Choosing N-representability conditions beyond P, Q and G: the valence electrons of BeO⁻ at 1.27 Å

BeO⁻, with its nuclei 1.27 Å apart along z. We keep 9 electrons in 8 atom-centred combinations of ROHF/cc-pVTZ orbitals of the doublet, and freeze the other 4. They are 1 = sp(O), 2 = sp(Be→O), 3 = s(O), 4 = px(Be), 5 = px(O), 6 = py(Be), 7 = py(O), 8 = sp(Be).

H = Σ h_pq E_pq + ½ Σ (pq|rs)(E_pq E_rs − δ_qr E_ps), where E_pq = a_p†a_q + b_p†b_q, and a and b annihilate up and down electrons. Our bounds are for this finite model, defined by these rounded integrals, with h_pq = h_qp, (pq|rs) = (qp|rs) = (rs|pq) and all others zero. Repulsion integrals under 8 were replaced by their mean field. All energies are in millihartree.
h11 = −4841, h22 = −2758, h33 = −5635, h44 = −2345, h55 = −4901, h66 = −2345, h77 = −4901, h88 = −1848, h12 = −43, h13 = −91, h18 = 1, h23 = −686, h28 = −121, h38 = 255, h45 = −24, h67 = −24
(11|11) = 795, (11|22) = 364, (11|33) = 700, (11|44) = 284, (11|55) = 696, (11|66) = 284, (11|77) = 696, (11|88) = 202, (22|22) = 359, (22|33) = 421, (22|44) = 328, (22|55) = 387, (22|66) = 328, (22|77) = 387, (22|88) = 257, (33|33) = 961, (33|44) = 334, (33|55) = 793, (33|66) = 334, (33|77) = 793, (33|88) = 236, (44|44) = 369, (44|55) = 309, (44|66) = 330, (44|77) = 300, (44|88) = 302, (55|55) = 794, (55|66) = 300, (55|77) = 715, (55|88) = 215, (66|66) = 369, (66|77) = 309, (66|88) = 302, (77|77) = 794, (77|88) = 215, (88|88) = 346
(12|12) = 28, (13|13) = 75, (15|15) = 57, (17|17) = 57, (23|23) = 14, (24|24) = 45, (25|25) = 19, (26|26) = 45, (27|27) = 19, (28|28) = 14, (35|35) = 134, (37|37) = 134, (45|45) = 8, (46|46) = 20, (48|48) = 44, (57|57) = 40, (67|67) = 8, (68|68) = 44
(11|12) = 35, (11|13) = 61, (11|23) = 34, (11|28) = 15, (11|38) = −33, (11|45) = −18, (11|67) = −18, (22|12) = −32, (22|13) = −25, (22|23) = 31, (22|28) = 12, (22|38) = −13, (22|45) = 9, (22|67) = 9, (33|12) = −17, (33|13) = −66, (33|18) = 9, (33|23) = 47, (33|28) = 15, (33|38) = −50, (33|45) = −14, (33|67) = −14, (44|12) = −39, (44|13) = −22, (44|23) = 18, (55|12) = 11, (55|13) = 22, (55|23) = 37, (55|28) = 17, (55|38) = −38, (55|45) = −17, (55|67) = −15, (66|12) = −39, (66|13) = −22, (66|23) = 18, (77|12) = 11, (77|13) = 22, (77|23) = 37, (77|28) = 17, (77|38) = −38, (77|45) = −15, (77|67) = −17, (88|12) = −29, (88|13) = −14, (88|28) = −28, (88|38) = 16, (88|45) = −8, (88|67) = −8
(12|13) = 27, (12|23) = −10, (13|23) = −9, (13|45) = −8, (13|67) = −8, (14|24) = −12, (14|35) = −13, (14|48) = −8, (15|25) = 12, (15|35) = 42, (16|26) = −12, (16|37) = −13, (16|68) = −8, (17|27) = 12, (17|37) = 42, (24|25) = 21, (24|35) = 26, (24|48) = 27, (25|35) = 25, (25|48) = 9, (26|27) = 21, (26|37) = 26, (26|68) = 27, (27|37) = 25, (27|68) = 9, (35|48) = 9, (37|68) = 9

How cheaply can we bound the energy E of the lowest doublet to within 0.4? The variational 2-RDM (two-electron reduced density matrix) lower bound, or bootstrap, is a semidefinite program. Its unknowns are the one- and two-body moments (expectation values), and it minimizes ⟨H⟩ under conditions that the true state meets. The moments that it finds, the minimizer, need not be those of any state. They can be taken real, and averaged over spin rotations and the changes of orbitals' signs that leave H unchanged. For an open shell, averaging over rotations makes the program smaller but the bound weaker. We start with the sum rules ⟨N⟩ = 9, ⟨E_pq N⟩ = 9⟨E_pq⟩ and ⟨S²⟩ = ¾, and with ⟨O†O⟩ ≥ 0 for every O that removes two electrons (the P condition), adds two (Q) or moves one (G). At each step we try further conditions, going on to larger ones, up to a limit, if none gains much. We shortlist them by their results, and from that list keep the cheapest that meets the target, or else the cheapest that gains at least two thirds as much as the best.

For orbital 1, say, α1 = a1†a1, β1 = b1†b1, α1′ = 1 − α1, n1 = E11, q1 = n1 − 1, S1 is its spin, and s1 projects on single occupation. A configuration lists the number of electrons in each orbital. The upper bound comes from a trial state, here the lowest doublet eigenvector, at −21852.580. Its main configurations, with their weights rounded down, are 20202111 17.6%, 20211021 17.6%, 20202021 13.4%, 21102021 11.5%, 21102111 9.8%, 21111021 9.8%. Numbers are computed in floating point unless they are called proved. Proved bounds are rounded outwards. Unproved energies and gains can be off by 1 in their last digit, as we round them so that they add up. Working uses the printed numbers, an expectation value given without working uses the unrounded moments, and a 0 may be a small number rounded.

Step 1. P, Q and G give −21862.047, which leaves a gap of 9.467. We show a few of the moments, rounded, in units of 10⁻⁴. We mostly pick ones that differ a lot from the trial state's, or that a test below depends on.
moment | meaning | trial state | minimizer
q8 | excess electrons in sp(Be) | −1 | 186
s5 | px(O) singly occupied | 4029 | 4133
s8 | sp(Be) singly occupied | 9872 | 9728
q4q5 | excess electrons in px(Be) times excess electrons in px(O) | −5950 | −5905
S4·S5 | spin correlation of px(Be) and px(O) | −2934 | −2964
S4·S8 | spin correlation of px(Be) and sp(Be) | 418 | 535
E82 | an electron from sp(Be→O) to sp(Be) | 614 | 652
Against the trial state, the minimizer changes the terms of H that move no electrons by −6.34. Among the others, it saves most on moving an electron from sp(Be→O) to sp(Be) (−2.03), then a pair from s(O) to px(O) (−0.79), then a pair from s(O) to py(O) (−0.79).

Erdahl's T1 condition is ⟨O†O + OO†⟩ ≥ 0 for any sum O of products of three annihilators. The three-body terms cancel. T2 is like T1, but for products of a creator followed by two annihilators. The negative eigenvalues of the whole T1 matrix, over spin orbitals, add up to −2527 in those units, with most weight on products of the orbitals 458 (8%), 678 (8%), 488 (5%) and 688 (5%). Those of T2 add up to −7533, led by 4†45 (3%), 6†67 (3%), 4†48 (2%) and 6†68 (2%).

To find the numbered tests, we scan thousands of simple inequalities at the minimizer, and pick a few that it breaks, favouring short ones with a large estimated gain. For contrast, we sometimes add one that it meets.

(1) X = α4 + α5 + β5 − 1 takes integer values, so X(X − 1) ≥ 0.
⟨½X(X − 1)⟩ = ⟨1 − α4 − α5 − β5 + α4α5 + α4β5 + α5β5⟩ = 10000 − 2231 − 7718 − 7718 + 11 + 1987 + 5652 = −17, which is impossible. The trial state gives 10.4. Mixing in 17/27.4 ≈ 62% of the trial state would repair it, so alone it can close at most that much of the gap.

(2) W = 5 S4·S5 − 3 S4·S8 vanishes unless px(Be) has an unpaired electron. If only orbital 5 has one too, W ≥ −15/4, and if only 8 has, W ≥ −¾. If both have, W is ½ in the quartet and −4 or 3 in the doublets. So W ≥ −4 s4.
⟨4 s4 + 5 S4·S5 − 3 S4·S8⟩ = 4(4008) + 5(−2964) − 3(535) = −393, which is impossible. The trial state gives 196. So alone it can close at most 393/589 ≈ 67% of the gap.

T2′ extends T2 by letting each of its two squares add its own single annihilators, on any of the same orbitals, to O. Braces limit O to some orbitals. Three sets in braces give the orbitals for each of O's three factors. Doublet or quartet limits O to that spin. We can ask that a few orbitals have a positive reduced density matrix, with only the electron numbers and spins that the other orbitals can complete. Its higher moments are new unknowns, shared with any other condition on those orbitals.
A condition's cost is its number of Lagrange multipliers: one for an equation or inequality, and r(r + 1)/2 for each spin block with r rows, which makes 6304 for P, Q and G. Its least eigenvalue is that of its matrix at the current minimizer, in the moments' units, with a row for each distinct product of operators. Its gain is the rise in the bound when we add it and solve again. A density matrix has a row for each allowed state. Higher moments are chosen to make the least eigenvalue as large as possible, even where kept conditions share them.
To search for good orbitals for a type of condition, we estimate the gains of many choices, solve with up to three of the most promising, and list the best. Other candidates may just take the orbitals of a numbered test. In all we solve with 14 conditions, and list 9.
condition | cost | least eigenvalue | gain
(2) alone | 1 | – | 0.072
(1) alone | 1 | – | 0.048
density matrix of {4,5} | 15 | −11 | 0.129
density matrix of {4,5,8} | 105 | −7.4 | 0.792
T1 on {2,4,5,8} | 220 | −97 | 1.067
doublet T1 on {8}{2,4,6,8}{2,3,5,7,8} | 435 | −89 | 2.770
T2′ on {4,5}†{4,8}{2,3,4,5,8} | 1008 | −96 | 0.919
quartet T2 on {2,3,4,5,8} | 1275 | −59 | 0.406
doublet T2 on {2,6,7,8}†{2,5,8}{4,5,8} | 1596 | −68 | 0.850
We keep doublet T1 on {8}{2,4,6,8}{2,3,5,7,8}, and the gap falls to 6.697.

Step 2.
moment | meaning | trial state | minimizer
q2q8 | excess electrons in sp(Be→O) times excess electrons in sp(Be) | −51 | −104
S2·S3 | spin correlation of sp(Be→O) and s(O) | −2637 | −2671
S2·S5 | spin correlation of sp(Be→O) and px(O) | −85 | −137
S2·S7 | spin correlation of sp(Be→O) and py(O) | −85 | −137
E82 | an electron from sp(Be→O) to sp(Be) | 614 | 658

The negative eigenvalues of T1 add up to −1113, led by 257 (9%), 238 (5%), 458 (4%) and 678 (4%). Those of T2 add up to −4094, led by 2†46 (4%), 4†27 (3%), 6†25 (3%) and 4†25 (2%).

(3) This tests the amplitude for moving an electron from sp(O) to sp(Be) with the T1 operators u = a2a3a8, v = a1a2a3 and w = a6a7a8, writing (u,v) for ⟨u†v + vu†⟩.
(u,u) = ⟨α2α3α8 + α2′α3′α8′⟩ = ⟨1 − α2 − α3 − α8 + α2α3 + α2α8 + α3α8⟩ = 10000 − 2227 − 7828 − 4997 + 61 + 1093 + 3895 = −3, which is already impossible
(v,v) = ⟨α1α2α3 + α1′α2′α3′⟩ = ⟨α1′ − α1′α2 − α1′α3 + α2α3⟩ = 59 − 22 − 51 + 61 = 47
(w,w) = ⟨α6α7α8 + α6′α7′α8′⟩ = ⟨1 − α6 − α7 − α8 + α6α7 + α6α8 + α7α8⟩ = 10000 − 2255 − 7749 − 4997 + 49 + 1266 + 3710 = 24
(u,v) = ⟨−a8†a1 + a8†a1α2 + a8†a1α3⟩ = −(−384) + (−77) + (−322) = −15
(u,w) = ⟨a6†a7†a3a2⟩ = −8
(v,w) = 0
For O = 3u + v + w, (O,O) = 9(−3) + 47 + 24 + 6(−15) + 6(−8) + 2(0) = −94, which is impossible. The trial state gives 103.

We solve with 27 conditions, and list 12. From a long list like this one we also drop some at random, but never the best of all.
condition | cost | least eigenvalue | gain
(3) with any coefficients | 6 | −9.5 | 0.066
T1 on {1,8}{2,6}{3,7} | 172 | −9.5 | 0.066
T1 on {2,4,5,8} | 220 | −28 | 0.073
doublet T2 on {1,2,3,8}†{4,5}{6,7} | 528 | −29 | 0.333
T1 on {2,3,6,7,8} | 875 | −36 | 0.467
density matrix of {2,4,5,8} | 944 | −1.0 | 0.377
T2′ on {1,2,3,8}†{4,5}{6,7} | 1312 | −29 | 0.333
doublet T1 on {4,6,8}{2,3,5,7}{2,4,6,8} | 1653 | −21 | 0.537
T2 on {1,2,3,8}†{4,5,6,7}{4,5,6,7} | 2380 | −29 | 0.496
T1 on {1,2,3,6,7,8} | 2695 | −38 | 0.780
T1 on {2,3,4,5,6,7,8} | 6958 | −45 | 1.778
T2′ on {1,2,3,8}†{4,5,6,7,8}{4,5,6,7,8} | 7606 | −29 | 0.559
The last addition has cut the gain of T1 on {2,4,5,8} from 1.067 to 0.073. We keep T1 on {2,3,4,5,6,7,8}, and the gap falls to 4.919.

Step 3.
moment | meaning | trial state | minimizer
S4·S8 | spin correlation of px(Be) and sp(Be) | 418 | 471
S5·S8 | spin correlation of px(O) and sp(Be) | −486 | −549
S7·S8 | spin correlation of py(O) and sp(Be) | −486 | −549
E21 | an electron from sp(O) to sp(Be→O) | 66 | 85
E82 | an electron from sp(Be→O) to sp(Be) | 614 | 639

The negative eigenvalues of T1 add up to −315, led by 238 (7%), 188 (5%), 257 (4%) and 234 (4%). Those of T2 add up to −1806, led by 2†46 (2%), 2†25 (2%), 2†27 (2%) and 2†23 (2%).

(4) Let T = S2 + S3, the spin of sp(Be→O) and s(O), and R = S − T. They must couple to spin ½, so T·S = ½(S² + T² − R²) is 0 if T² = 0, and otherwise has these ranges: T² = ¾, −¼ to ¾; T² = 2, −½ to 1. So T² + 3 T·S ≥ 0.
⟨T²⟩ = ⟨¾ s2 + ¾ s3 + 2 S2·S3⟩ = ¾(3622) + ¾(3592) + 2(−2670) = 70.5
⟨T·R⟩ = ⟨S1·S2 + S2·S4 + S2·S5 + S2·S6 + S2·S7 + S2·S8 + S1·S3 + S3·S4 + S3·S5 + S3·S6 + S3·S7 + S3·S8⟩ = −9 + 103 + (−116) + 103 + (−116) + 54 + (−8) + (−94) + 85 + (−94) + 85 + (−65) = −72
With T·S = T² + T·R, ⟨T² + 3 T·S⟩ = ⟨4 T² + 3 T·R⟩ = 4(70.5) + 3(−72) = 66, so it holds. The trial state gives 193.

We solve with 13 conditions, and list 10.
condition | cost | least eigenvalue | gain
density matrix of {1,2,3,8} | 944 | −0.21 | 0.342
doublet T2 on {2,4,5}†{2,3,8}{1,2,4,5,8} | 3081 | −8.8 | 0.068
T1 on {1,2,3,4,6,7,8} | 6958 | −16 | 0.263
T2′ on {1,2,3,6,7,8}†{2,6,8}{1,2,3,8} | 10263 | −13 | 0.184
all of T1 | 15792 | −18 | 0.833
doublet T2 on {1,2,3,4,5,8}†{1,2,3,5,8}{2,3,4,5,8} | 20910 | −22 | 0.600
T2 on {1,2,3,4,5,8}†{1,2,3,4,5}{1,2,3,4,8} | 25005 | −20 | 0.602
quartet T2 | 25200 | −15 | 0.613
T2′ on {1,2,3,4,5,8} | 30201 | −32 | 0.794
T2′ on {1,2,3,4,5,6,7,8}†{1,2,4,8}{2,3,4,5,6,8} | 64396 | −36 | 1.508
We keep T2′ on {1,2,3,4,5,6,7,8}†{1,2,4,8}{2,3,4,5,6,8}, and the gap falls to 3.411.

Step 4.
moment | meaning | trial state | minimizer
S4·S7 | spin correlation of px(Be) and py(O) | −102 | −130
S6·S8 | spin correlation of py(Be) and sp(Be) | 418 | 461
S7·S8 | spin correlation of py(O) and sp(Be) | −486 | −545
E82 | an electron from sp(Be→O) to sp(Be) | 614 | 640
E73² | a pair from s(O) to py(O) | −86 | −143
Against the trial state, the minimizer changes the terms of H that move no electrons by −2.26. Among the others, it saves most on moving an electron from sp(Be→O) to sp(Be) (−0.79), then a pair from s(O) to py(O) (−0.76), then an electron from sp(O) to sp(Be→O) (−0.33).

The negative eigenvalues of T1 add up to −97, led by 677 (11%), 257 (9%), 238 (9%) and 667 (8%). Those of T2 add up to −533, led by 6†27 (3%), 8†67 (3%), 6†68 (3%) and 7†78 (3%).

condition | cost | least eigenvalue | gain
quartet T2 on {1,2,3,5,6,7,8} | 10878 | −5.3 | 0.072
all of T1 | 15792 | −8.8 | 0.321
doublet T2 on {2,3,4,6,7,8}†{2,3,4,6,7,8}{1,2,3,4,5,7,8} | 62835 | −12 | 0.421
We keep all of T1, and the gap falls to 3.090.

Step 5.
moment | meaning | trial state | minimizer
S4·S7 | spin correlation of px(Be) and py(O) | −102 | −129
S6·S8 | spin correlation of py(Be) and sp(Be) | 418 | 463
S7·S8 | spin correlation of py(O) and sp(Be) | −486 | −545
E82 | an electron from sp(Be→O) to sp(Be) | 614 | 636
E73² | a pair from s(O) to py(O) | −86 | −136

The negative eigenvalues of T2 add up to −282, led by 6†68 (4%), 7†78 (3%), 6†27 (3%) and 7†36 (3%).

The Brillouin conditions are ⟨[H, E_pq]⟩ = 0, which holds in any eigenstate.
condition | cost | least eigenvalue | gain
Brillouin conditions | 28 | – | 0.000
doublet T2 on {2,3,6,7,8}†{1,2,3,6,7,8}{1,2,3,6,7,8} | 16290 | −5.6 | 0.085
doublet T2 on {2,3,4,6,7,8}†{2,3,4,6,7,8}{1,2,3,4,5,7,8} | 62835 | −9.4 | 0.220
T2′ on {2,3,4,5,6,7,8}†{2,3,5,6,7}{2,3,4,5,6,7,8} | 64155 | −33 | 0.586
We keep T2′ on {2,3,4,5,6,7,8}†{2,3,5,6,7}{2,3,4,5,6,7,8}, and the gap falls to 2.504.

In one more step we solve with 4 conditions, but the one that we would keep narrows the gap by only 1%. We stop without it.

These five additions cost 151736, and fall short of the target. Leaving out each addition in turn would lose 0.000, 0.000, 0.420, 0.132 and 0.586. For comparison, P, Q and G would leave 4.086 with all of T1 at a cost of 15792, or 0.807 with all of T2′ at a cost of 164856.

For the member of the multiplet with Sz = S, which S₊ annihilates, instead of the average over rotations, P, Q and G alone would cost 18200 and leave an energy gap of 4.614.

For the conditions that we kept, the Lagrange multipliers write H as a constant plus terms with nonnegative expectation values (a sum-of-squares certificate, too long to print). Rounding them and the trial state, checking in exact arithmetic and rounding the result outwards proves −21855.085 ≤ E ≤ −21852.580.
Evaluating the certificate in the trial state shows where the remaining gap is, rounded so as to add up: 0.047 in P, 0.157 in Q, 0.685 in G, 0.683 in T2′ on {1,2,3,4,5,6,7,8}†{1,2,4,8}{2,3,4,5,6,8}, 0.334 in all of T1 and 0.598 in T2′ on {2,3,4,5,6,7,8}†{2,3,5,6,7}{2,3,4,5,6,7,8}. The other conditions have under 0.001 each.